Electron capture from He⁺ (n = 1) into Al¹²⁺ (n = 5)

An electron in ℝ³ has H = −½Δ − 13/r_A − 2/r_B in atomic units, with A and B fixed R apart. In ξ = (r_A+r_B)/R and η = (r_B−r_A)/R, the level 5gσ of AlHe¹⁴⁺ has axial angular momentum m = 0, no node in ξ and 4 nodes in η, and 6hσ has one more in η (the names are those of the united atom). How close do their energies E come for 6 ≤ R ≤ 9?

Bounds are rounded outwards (lower ones down, upper ones up). Percentages and the tables' bounds on the gap come from the printed numbers.

A's n = 5 parabolic state with n₁ = 0, n₂ = 4 has E ≈ −169/50 − 2/R − 60/(13R²) − 1800/(169R³), and B's n = 1 state with n₂ = 0 has E ≈ −2 − 13/R. To order 1/R these uncertified curves meet at 11/(69/50) = 7.97, and with all their terms at 7.38. Their combinations have 4 + 0 = 4 or 5 nodes in η.

With E = −2p²/R², 2r_Ar_B(H−E) is the sum of X = −∂(ξ²−1)∂ + p²(ξ²−1) − 15Rξ on ξ > 1 and Y = −∂(1−η²)∂ + p²(1−η²) − 11Rη on |η| < 1. Both levels use X's lowest eigenvalue α, with Y's fifth or sixth β. Those never coincide, so 5gσ and 6hσ can't cross. As α + β grows with p and vanishes at a level, the level is above a trial energy exactly when α + β > 0 there. On Laguerre and Legendre series, X and Y are diagonal plus a sum of squares. Dropping the squares beyond a cut gives exact floors under α and β, and zeroing the coefficients beyond it gives ceilings.
At R = 7.35 and p = 10.1, 5gσ has α ≤ −95.1 and β ≤ 95.0, so α + β ≤ −0.1, and 6hσ has α ≥ −95.11 and β ≥ 95.14, so α + β ≥ 0.03. In Y, 102.0(1−η²) − 80.85η crests at η = −0.40 with the value 118.0, 23.0 above 5gσ's β ≈ 95.0, so the electron has to tunnel from B to A.

At 7.35, cuts at N Laguerre and L Legendre terms give:
N | L | 5gσ | 6hσ | apart by at least | time
2 | 13 | [−4.06, −3.77] | [−3.82, −3.63] | overlap | 10 ms
2 | 15 | [−3.89, −3.77] | [−3.82, −3.75] | overlap | 10 ms
2 | 17 | [−3.818, −3.783] | [−3.797, −3.770] | overlap | 20 ms
3 | 17 | [−3.7889, −3.7848] | [−3.7742, −3.7718] | 0.0106 | 20 ms
3 | 19 | [−3.7856, −3.7853] | [−3.7725, −3.7722] | 0.0128 | 20 ms
4 | 21 | [−3.7854, −3.7853] | [−3.7723, −3.7722] | 0.013 | 20 ms

From 6 to 9 the two trade places. The last column has each one's probability (uncertified) of being on B's side of the crest in Y's potential.
R | 5gσ | 6hσ | gap ≤ | on B
6 | [−4.20, −4.19] | [−3.93, −3.92] | 0.28 | 0.96, 0.04
7.2 | [−3.818, −3.817] | [−3.790, −3.789] | 0.029 | 0.90, 0.10
7.3 | [−3.795, −3.794] | [−3.780, −3.779] | 0.016 | 0.69, 0.30
7.35 | [−3.78537, −3.78536] | [−3.77227, −3.77226] | 0.0132 | 0.41, 0.59
7.4 | [−3.779, −3.778] | [−3.763, −3.762] | 0.017 | 0.17, 0.83
7.5 | [−3.770, −3.769] | [−3.741, −3.740] | 0.030 | 0.03, 0.96
9 | [−3.68, −3.67] | [−3.45, −3.44] | 0.24 | <0.01, >0.99

A table says nothing between its rows, but the product RE falls as R grows, by the virial theorem. So on a stretch [x, y] the gap is at least (y × 6hσ's floor at y − x × 5gσ's ceiling at x)/y. For instance,
on [8.51, 9], (8.51×3.7 − 9×3.45)/9 ≥ 0.0485;
on [8.17, 8.51], (8.17×3.72 − 8.51×3.54)/8.51 ≥ 0.0313;
on [7.94, 8.17], (7.94×3.73 − 8.17×3.6)/8.17 ≥ 0.0249;
on [7.358, 7.37], (7.358×3.7841 − 7.37×3.7688)/7.37 ≥ 0.00913;
on [7.347, 7.358], (7.347×3.7858 − 7.358×3.7709)/7.358 ≥ 0.00924;
on [7.336, 7.347], (7.336×3.7877 − 7.347×3.7728)/7.347 ≥ 0.00922;
on [6.3, 6.63], (6.3×4.08 − 6.63×3.85)/6.63 ≥ 0.0269;
on [6, 6.3], (6×4.19 − 6.3×3.89)/6.3 ≥ 0.100.
29 stretches prove a gap of at least 0.00800, 53 stretches (1.1 s) prove 0.0120, and 113 stretches (2.3 s) prove 0.0129. So the least gap is in [0.0129, 0.0132], which fixes it to 2.3%; its top end is 0.66% of He⁺'s n = 1 binding energy.

The slopes of the two series differ by 11/R² − 9.23/R³ − 32.0/R⁴ = 0.169 at R = 7.35. With that, Landau–Zener theory (no bound) gives even odds of capture in one passage at the radial speed π(0.0132)²/(2 ln 2 × 0.169) = 0.0023.